Magnetization steps of spins 1 on a ring of 12 with third-neighbour bonds

All 12 sites have spin s = 1. H = Σ J Sᵢ·Sⱼ over 24 bonds:
J = 1 on the path 1–2–…–12, 1–4, 1–10, 1–12, 2–5, 2–11, 3–6, 3–12, 4–7, 5–8, 6–9, 7–10, 8–11, 9–12
Bound the lowest energy E(S) of each total spin. With M the total Sᶻ, which M are provably the ground state's in H − hM?

Bounds on E(S) are rounded outwards (lower ones down, upper ones up). Gaps, steps and percentages come from the printed numbers.

The polarized state has E(12) = 24×1 = 24. A magnon Σ uᵢS⁻ᵢ lowers this by ε if εuᵢ = Σⱼ J sⱼ(uᵢ − uⱼ). Here Σⱼ J sⱼ is 4 on every site, which leads to ε(ε − 3)²(ε − 4)²(ε − 5)²(ε − 8)(ε² − 8ε + 13)² = 0. The largest ε is 8. With each spin split into 2s spins 1/2, magnons are bosons whose hard cores and SᶻSᶻ repulsion (J > 0) only raise the energy, so E(12 − k) ≥ 24 − 8k, and ε is the saturation field. A mode with this ε has u = 1 on {1,3,5,7,9,11} and −1 on {2,4,6,8,10,12}.

For S = 4, split H − 4M into solvable pieces and their symmetry images, whose minima add up to a lower bound. S(A) sums the spins on the sites A, and a ⊗ b → c gives the sizes of two spins and of their sum. M′ is a piece's own M:
  (1/3) S(1,3)·S(2,4) − (2/3)M′ is least at 2 ⊗ 2 → 1: (1/3)×(−5) − (2/3)×1 = −7/3 [12 images]
  (2/3) S(1,7)·S(4,10) − (4/3)M′ is least at 2 ⊗ 2 → 1: (2/3)×(−5) − (4/3)×1 = −14/3; likewise S(2,8)·S(5,11) and S(3,9)·S(6,12)
Bonds in several pieces get their full J: 3×1/3 = 1 on 1–2; 2/3 + 1/3 = 1 on 1–4 (and bonds equivalent by symmetry). The pieces' fields total 4/3 + 4×2/3 = 4 on every site. The sum is −12×7/3 − 3×14/3 = −42, so at M = S, E(S) ≥ −42 + 4S.

A moment bound minimizes ⟨H⟩ requiring only ⟨O†O⟩ ≥ 0 for spin polynomials O of a given degree (at degree 3, scalars and vectors on connected sites), and that S² acts as S(S+1) in the moments used. From degree 2 it also uses two facts about a sector's lowest state: ⟨[H, Sᵢ·Sⱼ×Sₖ]⟩ = 0, and ⟨[O, [H, O]]⟩ ≥ 0 for O = Σ c Sᵢ·Sⱼ. At S = 4 the sizes are 6 (<0.1 s), 126 (0.1 s) and 1095 (4 s) moments. Certified bounds on E(S), with the pieces retuned for each S:
S | multiplets | magnons ≥ | pieces ≥ | degree 1 ≥ | degree 2 ≥ | degree 3 ≥ | trial ≤
11 | 11 | 16.000 | 16.000 | −4.001 | 15.842 | 15.999 | 16.000
10 | 66 | 8.000 | 8.000 | −11.334 | 8.364 | 8.585 | 8.598
9 | 274 | 0.000 | 0.000 | −18.001 | 1.550 | 1.798 | 1.825
8 | 869 | −8.000 | −6.000 | −24.001 | −4.590 | −4.341 | −4.305
7 | 2211 | −16.000 | −12.000 | −29.334 | −10.053 | −9.822 | −9.780
6 | 4642 | −24.000 | −18.000 | −34.001 | −14.837 | −14.636 | −14.590
5 | 8162 | −32.000 | −22.000 | −38.001 | −18.940 | −18.775 | −18.729
4 | 12,078 | −40.000 | −26.000 | −41.334 | −22.362 | −22.232 | −22.188
3 | 14,938 | −48.000 | −30.000 | −44.001 | −25.100 | −25.000 | −24.962
2 | 15,026 | −56.000 | −30.000 | −46.001 | −27.154 | −27.077 | −27.047
1 | 11,298 | −64.000 | −30.000 | −47.334 | −28.524 | −28.459 | −28.438
0 | 4213 | −72.000 | −30.000 | −48.001 | −29.205 | −29.142 | −29.134

Relative to the spectrum's width, about 24 + 29.134 = 53.134, the worst gaps to the trial energies are 81% for magnons (at S = 0), 9.5% for pieces (at S = 3), 38% for degree 1 (at S = 11), 0.54% for degree 2 (at S = 8) and 0.087% for degree 3 (at S = 5).

M = S is lowest wherever its trial energy − hS is below the lower bound − hS′ of every other spin S′. That proves these steps below saturation:
  M = 0 between h = 0 and −28.459 + 29.134 = 0.675
  M = 1 between h = −28.438 + 29.142 = 0.704 and −27.077 + 28.438 = 1.361
  M = 2 between h = −27.047 + 28.459 = 1.412 and −25 + 27.047 = 2.047
  M = 3 between h = −24.962 + 27.077 = 2.115 and −22.232 + 24.962 = 2.73
  M = 4 between h = −22.188 + 25 = 2.812 and −18.775 + 22.188 = 3.413
  M = 5 between h = −18.729 + 22.232 = 3.503 and −14.636 + 18.729 = 4.093
  M = 6 between h = −14.59 + 18.775 = 4.185 and −9.822 + 14.59 = 4.768
  M = 7 between h = −9.78 + 14.636 = 4.856 and −4.341 + 9.78 = 5.439
  M = 8 between h = −4.305 + 9.822 = 5.517 and 1.798 + 4.305 = 6.103
  M = 9 between h = 1.825 + 4.341 = 6.166 and 8.585 − 1.825 = 6.76
  M = 10 between h = 8.598 − 1.798 = 6.8 and 16 − 8.598 = 7.402
  M = 11 between h = 16 − 8.585 = 7.415 and 24 − 16 = 8
The widest of these, at M = 0, spans 8.4% of the saturation field. The graph is bipartite, so Lieb–Mattis gives S = 0 at h = 0 without any numerics.